The ground-state spin of Fe₄Mn₂ as a 6-site fragment of the face-centred cubic lattice

Sites 1, 2, 5, 6 are Fe³⁺ (s = 5/2); sites 3, 4 are Mn²⁺ (s = 5/2). H = Σ J Sᵢ·Sⱼ over 6 bonds (model values, cm⁻¹):
J = 50 on 1–2
J = 20 on 4–6
J = 10 on 1–3, 2–3, 4–5
J = 1 on 3–4
Without diagonalizing, which total spin from 0 to 15 has the least energy E(S)? M is the total Sᶻ.

Bounds are rounded outwards (lower ones down, upper ones up). Differences and the percentage come from the printed bounds.

Lieb–Mattis fails on the loop 1–2–3–1, with its 3 antiferromagnetic bonds. A best collinear state turns 2, 4 down and frustrates 1–3, for an energy −631.25 + 2×62.5 = −506.25 and |M| = 5.

S(A) sums the spins on the sites A, and a ⊗ b → c gives the sizes of two spins and of their sum. In a coupled state Sᵢ acts as gᵢS(A) (projection theorem), with g = 1 at first. Joining A to B adds the energy K times the product S(A)·S(B), where K = Σ J gᵢgⱼ over the bonds between them:
  Align S(5,6) to 5: g = 1/2.
  S₄ with S(5,6), 5/2 ⊗ 5 → 5/2: product (8.75 − 8.75 − 30)/2 = −15, K = 10×(1/2) + 20×(1/2) = 15, energy −225; g scales by (8.75 − 15)/8.75 = −5/7 and 12/7.
  S₁ with S₂, 5/2 ⊗ 5/2 → 0: product (0 − 8.75 − 8.75)/2 = −8.75, K = 50, energy −437.5.
  S₃ with S(4,5,6), 5/2 ⊗ 5/2 → 5: product (30 − 8.75 − 8.75)/2 = 6.25, K = 1×(−5/7) = −5/7, energy −125/28.
So min E ≤ −225 − 437.5 − 125/28 = −18675/28, with S = 5 carried by S(3,4,5,6). A matrix-product state certifies E(5) ≤ −669.71. Any sector with a lower bound above that is out.

Split H − 48M into solvable pieces, whose minima add up to a lower bound. M′ is a piece's own M:
  40 S₁·S₂ − 13M′ is least at 5/2 ⊗ 5/2 → 0: 40×(−8.75) − 13×0 = −350
  10 S₄·S₆ − 10M′ is least at 5/2 ⊗ 5/2 → 0: 10×(−8.75) − 10×0 = −87.5
  9 S₄·S(5,6) − 32M′ is least at 5/2 ⊗ 5 → 7/2: 9×(−11.5) − 32×(7/2) = −215.5
  S₄·S(3,5,6) − 6M′ is least at 5/2 ⊗ 15/2 → 5: −21.25 − 6×5 = −51.25
  5 S(1,2,3)² − 35M′ is least at spin 5/2: 5×8.75 − 35×(5/2) = −43.75
Bonds in several pieces get their full J: 40 + 10 = 50 on 1–2; 9 + 1 = 10 on 4–5; 10 + 9 + 1 = 20 on 4–6. The pieces' fields total 35 + 13 = 48 on 1, 2; 35 + 6 = 41 on 3; 32 + 10 + 6 = 48 on 4, 6; 32 + 6 = 38 on 5. The field missing on single spins costs at most 7×(5/2) + 10×(5/2) = 42.5. Subtract the squares' s(s+1) terms, 131.25. The sum is −350 − 87.5 − 215.5 − 51.25 − 43.75 − 42.5 − 131.25 = −921.75, so at M = S, E(S) ≥ −921.75 + 48S. That reaches −669.71 at S ≈ 5.25, and excludes S ≥ 6.

A moment bound minimizes ⟨H⟩ requiring only ⟨O†O⟩ ≥ 0 for spin polynomials O of a given degree (at degree 3, scalars and vectors on connected sites), and that S² acts as S(S+1) in the moments used. Optimality adds two facts about a sector's lowest state: ⟨[H, Sᵢ·Sⱼ×Sₖ]⟩ = 0, and ⟨[O, [H, O]]⟩ ≥ 0 for O = Σ c Sᵢ·Sⱼ. Certified bounds on E(S) (costs are for S = 5), with a dash where one wasn't run:
S | multiplets | degree 1 (11 moments, <0.1 s) ≥ | degree 2 (87, <0.1 s) ≥ | + optimality (87, 0.1 s) ≥ | + degree 3 (211, 0.2 s) ≥ | trial ≤
0 | 111 | −691.26 | −659.30 | – | – | –
1 | 315 | −701.24 | −661.18 | – | – | –
2 | 475 | −704.09 | −662.79 | – | – | –
3 | 575 | −708.08 | −665.14 | – | – | –
4 | 609 | −713.04 | −668.14 | −668.12 | −667.73 | −666.34
5 | 581 | −716.92 | −669.93 | −669.92 | −669.73 | −669.71
6 | 505 | −684.98 | −618.12 | −618.11 | −617.72 | −617.03
The spins not listed are already excluded.

Degree 1 removes none; degree 2 removes S = 0 to 4. E(5) is enclosed to 0.02 cm⁻¹ (0.0030% of 669.71). So the ground state has S = 5, as the collinear state suggests. The lowest level of another spin lies between −667.73 + 669.71 = 1.98 and −666.34 + 669.73 = 3.39 cm⁻¹ higher.

Uncertified mean ⟨Sᶻᵢ⟩ at M = S = 5 in the last relaxation (trial state in brackets): 0.00 (0.00) on {1,2}, 2.50 (2.50) on {3}, −1.82 (−1.82) on {4}, 2.30 (2.30) on {5}, 2.02 (2.02) on {6}.